The 1sσ level of He⁺ beside an antiproton at R = 1.2 bohr

An electron in ℝ³ has H = −½Δ − 2/r_A + 1/r_B in atomic units, with A and B fixed 1.2 apart. In ξ = (r_A+r_B)/1.2 and η = (r_B−r_A)/1.2, 1sσ has axial angular momentum m = 0, no node in ξ and no node in η. We enclose the 1sσ eigenvalue E.

Bounds are rounded outwards (lower ones down, upper ones up). Gaps and percentages come from the printed numbers, unless stated otherwise.

At R = 0 the level is the 1s state of charge 1, at −1/2. At large R, 1sσ becomes A's n = 1 parabolic state with n₁ = 0, n₂ = 0, at −2. The multipole series −2 + 1/R estimates −1.167, without proof.

With E = −(25/18)p², 2r_Ar_B(H−E) splits into
X = −∂(ξ²−1)∂ + p²(ξ²−1) − 1.2ξ on ξ > 1 and Y = −∂(1−η²)∂ + p²(1−η²) − 3.6η on |η| < 1.
Let α be X's lowest eigenvalue, and β Y's lowest. Both grow with p, and they cancel at the p of 1sσ. So any p and λ with α ≥ λ ≥ −β prove E ≥ −(25/18)p², and the reverse inequalities prove the reverse.

For a lower bound take p = 0.95 and λ = 1.035, and put ν = 1.2/2p = 12/19 and x = 1.9(ξ−1). Expand in Laguerre functions, f = e^(−x/2) Σ cₖLₖ(x). X is the diagonal 3.8(k+1/2) − ν(ν−1) − 1.2, plus D†D with D = x d/dx + x/2 + 7/19. D†D is a sum of squares that link neighbouring k. Dropping the squares that reach k ≥ 2 can only lower X − 1.035. It leaves a diagonal tail ≥ 7.49 and this form, exact in the proof and rounded here:
−0.1023c₀² + 3.698c₁² + (−0.3684c₀ + c₁)².
Gaussian elimination, here and below on the exact form, gives the pivots 0.0334 (c₀), 0.636 (c₁). Each negative one counts an eigenvalue under λ, and with no negative pivot, α ≥ 1.035.

On series Σ (2l+1)uₗPₗ(η) of Legendre polynomials, Y + 1.035 has the form Σ [(2l+1)(l²+l−2.565)uₗ² + 3.6(l+1)(uₗ−uₗ₊₁)² + 0.9025(l+1)(l+2)(uₗ−uₗ₊₂)²/(2l+3)]. Dropping the squares that reach l ≥ 4 leaves a tail ≥ 17.435 and this symmetric 4×4 band matrix:
l | diagonal | to l+1 | to l+2 | pivot
0 | 1.637 | −3.6 | −0.6017 | 1.64
1 | 10.19 | −7.2 | −1.083 | 2.27
2 | 35.78 | −10.8 | – | 3.54
3 | 77.93 | – | – | 15.0
With no negative pivot, β ≥ −1.035 and E ≥ −(25/18)(0.95)² ≥ −1.254.

For an upper bound keep every square, but set the coefficients with k ≥ 2 or l ≥ 4 to zero, which can only raise α and β. At p = 0.94, λ = 1.023 and ν = 30/47, X − 1.023 gives
−0.1121c₀² + 3.648c₁² + (−0.3617c₀ + c₁)² + (−1.362c₁)²,
which is about −0.13 at (c₀, c₁) = (15, 1), so α < 1.023. Y + 1.023 gives Σ [(2l+1)(l²+l−2.577)uₗ² + 3.6(l+1)(uₗ−uₗ₊₁)² + 0.8836(l+1)(l+2)(uₗ−uₗ₊₂)²/(2l+3)], which is about −42 at (u₀, u₁, u₂, u₃) = (200, 86, 21, 3). So β < −1.023 and E < −1.227.

Keeping N Laguerre and L Legendre terms, and tuning p, gives these bounds on E. The spreads are the distances between the two bounds on α, and on β, at the true p.
N | L | α spread | β spread | lower | upper | gap/(−E) | time
0 | 0 | – | – | −7.38 | none | – | 6 ms
2 | 2 | 0.008 | 2 | −3.02 | −1.06 | 159% | 9 ms
2 | 4 | 0.008 | 0.01 | −1.246 | −1.228 | 1.5% | 9 ms
3 | 6 | 0.0008 | 8×10⁻⁶ | −1.23101 | −1.23041 | 0.049% | 8 ms
4 | 6 | 0.0001 | 8×10⁻⁶ | −1.230624 | −1.230537 | 0.0071% | 8 ms
5 | 6 | 2×10⁻⁵ | 8×10⁻⁶ | −1.230575 | −1.230555 | 0.0016% | 9 ms
6 | 8 | 4×10⁻⁶ | 6×10⁻¹⁰ | −1.2305616 | −1.2305587 | 0.00024% | 8 ms
8 | 8 | 2×10⁻⁷ | 6×10⁻¹⁰ | −1.23055971 | −1.23055954 | 1.4×10⁻⁵% | 9 ms
10 | 8 | 2×10⁻⁸ | 6×10⁻¹⁰ | −1.230559608 | −1.230559594 | 1.1×10⁻⁶% | 10 ms
The first row, with no squares, solves 2p + 0.6/p − 0.36/p² = 4.8. With long cuts but one whole group of squares omitted, the bound is −2.95 without 3.6(1−η) (140% too low), −1.72 without p²(1−η²) (40% too low) and −1.326 without D†D (7.8% too low). The estimate −1.167 was 5.2% too high.

Uncertified, the eigenfunctions of X and Y for 1sσ have ⟨ξ⟩ = 1.470, ⟨ξ²⟩ = 2.389, ⟨η⟩ = 0.653 and ⟨η²⟩ = 0.530. So ⟨1/r_A⟩ = (5/3)(1.470 + 0.653)/(2.389 − 0.530) = 1.90, ⟨1/r_B⟩ = (5/3)(1.470 − 0.653)/(2.389 − 0.530) = 0.732. Their unrounded values give ⟨−½Δ⟩ = 1.84 and, by the virial theorem, dE/dR = −0.51.

Changing B's charge at R = 1.2, cuts that reach a gap of 0.01% before rounding give:
Z_B | p | N | L | E
0 | 1.2 | 1 | 6 | [−2.0001, −1.9999]
−0.25 | 1.1 | 2 | 6 | [−1.8005, −1.8002]
−0.5 | 1.1 | 3 | 6 | [−1.6059, −1.6057]
−0.75 | 1.0 | 4 | 6 | [−1.4160, −1.4159]
−1 | 0.94 | 4 | 6 | [−1.2307, −1.2305]
−1.25 | 0.87 | 5 | 6 | [−1.0496, −1.0494]
−1.5 | 0.79 | 6 | 6 | [−0.87270, −0.87265]
The lowest m = 0 level is concave in Z_B, with slope −⟨1/r_B⟩, so the chords beside −1 prove 0.723 ≤ ⟨1/r_B⟩ ≤ 0.742.